A renormalized lower bound for the antiferromagnetic Ising chain in a tilted field

Each site n ∈ ℤ has a spin ½, with Pauli matrices Xₙ, Yₙ, Zₙ, and

H = Σₙ [XₙXₙ₊₁ − 0.5 Zₙ − 2 Xₙ].

Bound the ground-state energy per site, e, by consistent marginals that a matrix-product tensor compresses.

Bounds are rounded outwards (lower ones down, upper ones up). Gaps come from the printed numbers.

Take the matrix-product state with A(↑) = [[15, −2], [2, −5]] and A(↓) = [[5, 6], [−6, 2]]. On the entries 11, 12, 22 of a symmetric M, its transfer map M → ΣAMAᵀ is [[250, 0, 40], [0, −105, 22], [40, −44, 29]], with leading eigenvalue 256.94. Contracting with the left and right fixed points [[0.852, −0.009], [−0.009, 0.148]] and [[0.852, 0.009], [0.009, 0.148]] (shown rounded) gives ⟨XₙXₙ₊₁⟩ = 0.11513, ⟨Zₙ⟩ = 0.70680 and ⟨Xₙ⟩ = 0.54680, so e ≤ −1.3318. Bond dimension χ = 8 gives e ≤ −1.332902. The best product state found has −1.283196, which puts the correlation energy at about 0.049706. Gaps to −1.332902, in brackets below, are fractions of that.

Minimizing the energy over density matrices of a window whose left and right marginals agree gives e ≥ −1.369 on 2 sites (73%), −1.343 on 3 (20%), −1.3354 on 4 (5.0%), −1.33332 on 5 (0.84%), −1.33321 on 6 (0.62%) and −1.332958 on 7 (0.11%), the last in 2 s.

Beyond six sites, keep only ω = (1⊗W⊗1)ρ(1⊗W⊗1)ᵀ, of side 4χ², where W sends the inner spins to the product of their matrices: ↑↑ → [[221, −20], [20, 21]], ↑↓ → [[87, 86], [40, 2]], ↓↑ → [[87, −40], [−86, 2]], ↓↓ → [[−11, 42], [−42, −32]], and so on. If R and L multiply in one more spin's matrix on the right and on the left, the next length's ω′ ⪰ 0 has tr_right ω′ = (1⊗R)ω(1⊗R)ᵀ and tr_left ω′ = (L⊗1)ω(L⊗1)ᵀ. The true state meets all these conditions whatever the tensor, so each entry below is a lower bound on e. A column ends when it stalls, closes the gap or grows costly.

sites | side of ρ | the tensor above | a χ = 3 tensor with energy −1.332901 | a χ = 4 tensor with energy −1.332902
8 | 256 | −1.332949 (0.095%), 0.2 s | −1.332949 (0.095%), 0.6 s | −1.332949 (0.095%), 3 s
12 | 4096 | −1.332907 (0.010%), 0.3 s | −1.332904 (0.0040%), 1 s | −1.332904 (0.0040%), 15 s
16 | 65536 | −1.332906 (0.0080%), 0.4 s | not run | not run
24 | 2²⁴ | −1.332906 (0.0080%), 0.7 s | not run | not run

Compression leaves a gap of 0.000002 at best in this table, 28 times smaller than the 0.000056 of seven full sites. A random χ = 2 tensor gives −1.332908 (0.012%) on 12 sites. Altogether −1.332904 ≤ e ≤ −1.332902. The lower bound comes from the table's entry for 12 sites and χ = 3, and the upper from the state with χ = 8, by separate certificates that are not printed.

uncertified mean | optimum on 12 sites, χ = 3 | a trial state of large χ
XₙXₙ₊₁ | 0.1583 | 0.1583
Zₙ | 0.7189 | 0.7189
Xₙ | 0.5659 | 0.5659